Lowest level of a polyomino of 14 squares with free and repulsive walls

· · A · ·
B C D E F
G H I J K
L M N · ·

In the union of these 14 unit squares, a particle has the energy ∫|∇ψ|² + ∮αψ², so that ∂ψ/∂n + αψ = 0 on the boundary. Here α = 2 along the left of BGL and the left of A; and α = 0 (free, or Neumann) on every other wall. Bound the lowest eigenvalue λ, in the continuum. Also bound s = ∫ψ² over the walls with α = 2, for the normalized ground state.

Bounds are rounded outwards (lower ones down, upper ones up). Gaps and the bounds on s come from the printed numbers.

A constant ψ gives λ ≤ (2×4)/14 = 4/7. Along a straight run of squares, the energy per unit probability is at least the lowest level of an interval with the same length and end coefficients.

direction | runs | length | α at the ends | level ≥
along x | A | 1 | 0, 2 | 1.1596
along x | BCDEF, GHIJK | 5 | 0, 2 | 0.0816
along x | LMN | 3 | 0, 2 | 0.2023
along y | ADIN | 4 | 0, 0 | 0
along y | BGL, CHM | 3 | 0, 0 | 0
along y | EJ, FK | 2 | 0, 0 | 0

No square's two runs are cheaper than B's, so slicing gives λ ≥ 0.0816.

From above, try a piecewise bilinear ψ with these corner values:

 ·  ·  2  6  ·  ·
 2  5  5  9 14 15
 2  5  8 11 14 15
 2  6  9 11 14 15
 2  6  9 10  ·  ·

Summed over A to N, ∫|∇ψ|² = (150 + 54 + 36 + 112 + 106 + 6 + 76 + 60 + 40 + 54 + 6 + 96 + 54 + 16)/6 = 433/3 and ∫ψ² = (1164 + 468 + 1206 + 2506 + 5236 + 7572 + 544 + 1794 + 3442 + 5652 + 7572 + 624 + 2052 + 3430)/36 = 21631/18. The integral of ψ² is 25 where α = 2. So λ ≤ 3498/21631 ≤ 0.1618.

Hersch's method gives each shared edge its own number p, and adds p∫ψ² over that edge to the energy on one side and −p∫ψ² on the other, which changes nothing in total. Each square then separates into intervals with these Robin coefficients at their ends (α at walls), and λ is at least the lowest square's level. The table gives each interval's two coefficients and its ground state, with rounded constants and coordinates measured within the square, and adds up the exact levels, each rounded down.

square | x ends: ground state | y ends: ground state | level ≥
A | (2, 0): cos(1.08(1−x)) | (−0.771, 0): cosh(1.01(1−y)) | 1.1596 − 1.0160 = 0.1436
B | (2, −0.58): sin(0.419x + 0.21) | (−0.032, 0): cosh(0.180(1−y)) | 0.1757 − 0.0324 = 0.1433
C | (0.58, −0.189): cos(0.498x − 0.86) | (−0.101, 0): cosh(0.323(1−y)) | 0.2484 − 0.1045 = 0.1439
D | (0.189, −0.445): cosh(0.609x + 0.32) | (−0.074, 0.771): cos(0.718y + 0.10) | −0.3711 + 0.5157 = 0.1446
E | (0.445, −0.159): cos(0.443x − 0.79) | (−0.051, 0): cosh(0.228(1−y)) | 0.1962 − 0.0519 = 0.1443
F | (0.159, 0): cos(0.388(1−x)) | (−0.007, 0): cosh(0.0838(1−y)) | 0.1509 − 0.0071 = 0.1438
G | (2, −0.596): sin(0.379x + 0.19) | (−0.03, 0.032): cos(0.0322y + 0.75) | 0.1439 + 0.0010 = 0.1449
H | (0.596, −0.335): sin(0.238x + 0.38) | (−0.01, 0.101): cos(0.296y + 0.034) | 0.0564 + 0.0873 = 0.1437
I | (0.335, −0.281): sinh(0.199x + 0.68) | (0.113, 0.074): cos(0.429y − 0.26) | −0.0395 + 0.1837 = 0.1442
J | (0.281, −0.143): cos(0.306x − 0.74) | (0, 0.051): cos(0.224y) | 0.0934 + 0.0501 = 0.1435
K | (0.143, 0): cos(0.369(1−x)) | (0, 0.007): cos(0.0836y) | 0.1364 + 0.0069 = 0.1433
L | (2, −0.611): sin(0.337x + 0.17) | (0, 0.03): cos(0.172y) | 0.1138 + 0.0297 = 0.1435
M | (0.611, −0.287): sin(0.366x + 0.54) | (0, 0.01): cos(0.0998y) | 0.1340 + 0.0099 = 0.1439
N | (0.287, 0): cos(0.511(1−x)) | (0, −0.113): cosh(0.343y) | 0.2615 − 0.1174 = 0.1441

Hence λ ≥ 0.1433, set by B and K. Subdividing tightens this. Each row below uses the optimal p on its grid for the lower bound, and Rayleigh–Ritz with piecewise biquadratic functions for the upper one. Graded parts grow as 1:3:5:… from both ends.

parts per side | numbers p | functions | lower | upper | gap/upper | time
1 | 19 | 75 | 0.1439 | 0.1502 | 4.2% | 8 ms
2 equal | 94 | 261 | 0.1459 | 0.1493 | 2.3% | 20 ms
4 graded | 412 | 969 | 0.14781 | 0.14871 | 0.61% | 40 ms
8 graded | 1720 | 3729 | 0.14836 | 0.14861 | 0.17% | 0.2 s
16 graded | 7024 | 14625 | 0.148529 | 0.148591 | 0.042% | 0.7 s

If α = 2 is changed to β, the old ground state shows that the new level is at most 0.148591 + (β − 2)s.

β | lower | upper | hence
1 | 0.11985 | 0.11991 | s ≤ 0.0288
1.8 | 0.14469 | 0.14479 | s ≤ 0.0196
2.2 | 0.15173 | 0.15186 | s ≥ 0.0156
3 | 0.16114 | 0.16130 | s ≥ 0.0125

The best biquadratic trial state has s = 0.0176, with 52.0% along the left of A and 48.0% along the left of BGL.